Delsarte–Yudin bounds for 36 particles on the sphere S² with the logarithmic repulsion −ln r

N = 36 classical particles lie on the unit sphere in ℝ³, and r is the chord between two. The energy E sums −ln r over all 630 pairs, and E₀ is its minimum.

Bounds are rounded outwards (lower ones down, upper ones up). Gaps come from the printed bounds, and shares of the gap are rounded so that they add up.

With t = x·y = 1 − r²/2, a pair has f(t) = −½ ln(2 − 2t). The zonal polynomials of S² are P₁ = t, P₂ = (3t² − 1)/2, P₃ = (5t³ − 3t)/2, P₄ = (35t⁴ − 30t² + 3)/8, P₅ = (63t⁵ − 70t³ + 15t)/8, P₆ = (231t⁶ − 315t⁴ + 105t² − 5)/16, P₇ = (429t⁷ − 693t⁵ + 315t³ − 35t)/16, … By the addition theorem, each structure factor S_k = 1 + (1/18) Σ_pairs P_k(t) is a sum of squares. For h = Σ c_k P_k,
E = 648 c₀ − 18 h(1) + Σ_pairs (f − h) + 18 Σ_(k≥1) c_k S_k,
so E₀ ≥ 648 c₀ − 18 h(1) if h ≤ f and c₁, c₂, … ≥ 0.

Where should h touch f? The uniform moments are ⟨t^j⟩ = 0, 1/3, 0, 1/5, 0, 1/7, 0, 1/9, 0, … If S₁ to S_m vanished, a particle's 35 partners would have Σ t^j = 36⟨t^j⟩ − 1 = −1, 11, −1, 31/5, −1, 29/7, −1, 3, −1, … up to j = m. Rule m, the Gauss or Radau quadrature for these sums, puts w partners at each root t of a polynomial. As f's derivatives are nonnegative, its Hermite interpolant there is an h ≤ f. Each has c_k ≥ 0, and proves E₀ ≥ 18 Σ w f. The last column is the rule's own 1 + Σ w P_(m+1)(t), which no real configuration can make negative. All entries are calculated from the unrounded t and w.
m | polynomial | t (w) | f(t) | lower bound | S_(m+1)
1 | 35t + 1 | −1/35 (35) | −0.3607 | −227.3 | −16
2 | (t + 1)(17t − 5) | −1 (8.73), 5/17 (26.27) | −0.6931, −0.1724 | −190.5 | −18
3 | 16t² + t − 5 | −0.591 (17.42), 0.529 (17.58) | −0.5788, 0.02949 | −172.2 | −12
4 | (t + 1)(25t² − 8t − 5) | −1 (3.86), −0.315 (17.81), 0.635 (13.33) | −0.6931, −0.4835, 0.1573 | −165.36 | −12
5 | 45t³ + 5t² − 25t − 1 | −0.784 (9.59), −0.040 (15.39), 0.712 (10.01) | −0.6359, −0.3661, 0.2766 | −161.43 | −8.8
6 | (t + 1)(35t³ − 10t² − 15t + 2) | −1 (2.14), −0.595 (11.29), 0.127 (13.4), 0.754 (8.17) | −0.6931, −0.5801, −0.2785, 0.3541 | −159.73 | −8.4
7 | 175t⁴ + 35t³ − 135t² − 15t + 12 | −0.870 (5.89), −0.379 (11.07), 0.266 (11.24), 0.783 (6.8) | −0.6594, −0.5072, −0.1920, 0.4164 | −158.804 | −5.8
8 | (t + 1)(42t⁴ − 7t³ − 28t² + 3t + 2) | −1 (1.32), −0.743 (7.38), −0.232 (10.43), 0.346 (9.78), 0.797 (6.09) | −0.6931, −0.6245, −0.4511, −0.1344, 0.4501 | −158.456 | −4.1
9 | 231t⁵ + 105t⁴ − 210t³ − 70t² + 35t + 5 | −0.920 (3.63), −0.604 (7.5), −0.124 (9.38), 0.391 (8.74), 0.803 (5.75) | −0.6728, −0.5828, −0.4050, −0.09866, 0.4655 | −158.339 | 0
The rule for m = 10 is the same. Rule 9 has S₁₁ = 9.9, S₁₂ = 1.6, S₁₃ = −3.5, S₁₄ = 0.98, S₁₅ = −0.32.

For an explicit h of degree 7, round the nodes to −0.9, −0.9, −0.4, −0.4, 0.3, 0.3, 0.8, 0.8 (doubled where h is tangent). Calculated unrounded and shown to 6 decimals, f's divided differences are
order 0: −0.667501, −0.667501, −0.51481, −0.51481, −0.168236, −0.168236, 0.458145, 0.458145
order 1: 0.263158, 0.305382, 0.357143, 0.495105, 0.714286, 1.252763, 2.5
order 2: 0.084448, 0.103522, 0.197089, 0.313115, 1.076955, 2.494474
order 3: 0.03815, 0.077972, 0.165752, 0.636533, 2.835039
order 4: 0.033185, 0.07315, 0.392318, 1.832089
order 5: 0.033304, 0.187746, 1.199809
order 6: 0.090848, 0.595331
order 7: 0.296755
h = −0.667501 + 0.263158(t + 0.9) + 0.084448(t + 0.9)² + 0.03815(t + 0.9)²(t + 0.4) + 0.033185(t + 0.9)²(t + 0.4)² + 0.033304(t + 0.9)²(t + 0.4)²(t − 0.3) + 0.090848(t + 0.9)²(t + 0.4)²(t − 0.3)² + 0.296755(t + 0.9)²(t + 0.4)²(t − 0.3)²(t − 0.8)
= −0.348599 + 0.50207t + 0.288894t² + 0.155334t³ − 0.109883t⁴ + 0.019142t⁵ + 0.446954t⁶ + 0.296755t⁷
= −0.210427 + 0.702393 P₁ + 0.342641 P₂ + 0.196537 P₃ + 0.114194 P₄ + 0.063304 P₅ + 0.030958 P₆ + 0.011068 P₇.
Here f − h = (t + 0.9)²(t + 0.4)²(t − 0.3)²(t − 0.8)² f⁽⁸⁾(ξ)/40320 ≥ 0, h(1) = 1.250668 and E₀ ≥ −158.87.

Rule 9 violates S₁₃ ≥ 0. Linear programs go further, with h ≤ f proved in interval arithmetic.
degree | k > 9 held at S_k ≈ 0 | nearest shells t (w) with w ≥ 0.01, uncertified | lower bound | next S_k ≤ −0.002 (k ≤ 28) | seconds
13 | 13 | −0.068 (7.59), 0.401 (8.41), 0.804 (5.7) | −158.327 | S₁₄ = −1.9 | 0.04
14 | 13, 14 | −0.011 (5.13), 0.404 (8.24), 0.804 (5.69) | −158.326 | S₁₅ = −3.2 | 0.04
15 | 13, 14, 15 | 0.193 (3.15), 0.428 (6.91), 0.805 (5.62) | −158.3127 | S₁₆ = −1.1 | 0.04
16 | 13, 14, 15, 16 | 0.241 (3.49), 0.437 (6.23), 0.805 (5.61) | −158.3118 | S₁₇ = −2.0 | 0.04
28 | 13, 14, 15, 16, 17, 26 | 0.326 (5.36), 0.476 (3.74), 0.806 (5.56) | −158.3057 | – | 0.08

The best of 1000 numerical descents has, numerically, the point group D2, 9 kinds of site and the Delaunay coordinations 5 (×12), 6 (×24), with t from −0.994 to 0.837. Its verified energy gives −158.3057 ≤ E₀ ≤ −158.2240. Random positions average −121.68, so the correlation energy (the amount that the upper bound saves) is 36.54. Relative to the correlation energy, the gap is 189% at degree 1, 88% at 2, 38% at 3, 20% at 4, 8.8% at 5, 4.1% at 6, 1.6% at 7, 0.63% at 8, 0.31% at 9, 0.28% at 13, 0.28% at 14, 0.24% at 15, 0.24% at 16 and 0.22% at 28.

Of the remaining gap of 0.0817, Σ (f − h) supplies 50.4% (all shares are uncertified, and from unrounded values). Here the trial's pairs are assigned to the relaxed optimum's nearest shell in t, for the first 7 of 9:
r | partners, relaxed | partners, trial | share of gap
0.623 | 5.56 | 5.67 | 34.8%
1.024 | 3.74 | 3.56 | 3.0%
1.161 | 5.36 | 5.67 | 0.3%
1.419 | 0.64 | 1.44 | 0.1%
1.463 | 4.68 | 3.11 | under 0.1%
1.579 | 4.50 | 4.78 | 0.2%
1.781 | 5.04 | 5.11 | 1.0%
The S_k supply 49.6%, with 15.6% from those that the next table leaves out. Forbidding P_k at degree 28 adds the last column to the relative gap. A 0 means zero within the solvers' tolerance.
k | c_k | relaxed S_k | trial S_k | share of gap | loss
1 | 0.709 | 0 | 0 | 0% | 614%
2 | 0.351 | 0 | 4.5×10⁻⁵ | 0.3% | 162%
6 | 0.0413 | 0 | 0.0068 | 6.2% | 6.7%
7 | 0.0211 | 0 | 0.012 | 5.5% | 3.1%
8 | 0.00865 | 0 | 0.049 | 9.3% | 1.2%
9 | 0.00284 | 0 | 0.068 | 4.3% | 0.30%
10 | 0 | 1.5 | 2.6 | 0% | 0
11 | 0 | 7.1 | 5.1 | 0% | 0
12 | 0 | 0.87 | 0.79 | 0% | 0
13 | 0.000784 | 0 | 0.49 | 8.4% | 0.047%

No slack term can exceed the gap, so a ground state has every r ≥ 0.35 (by interval bounds on the last f − h; the trial's least is 0.571) and S₁ ≤ 0.0817/(18c₁) ≤ 0.0065, or |Σx| ≤ 0.49.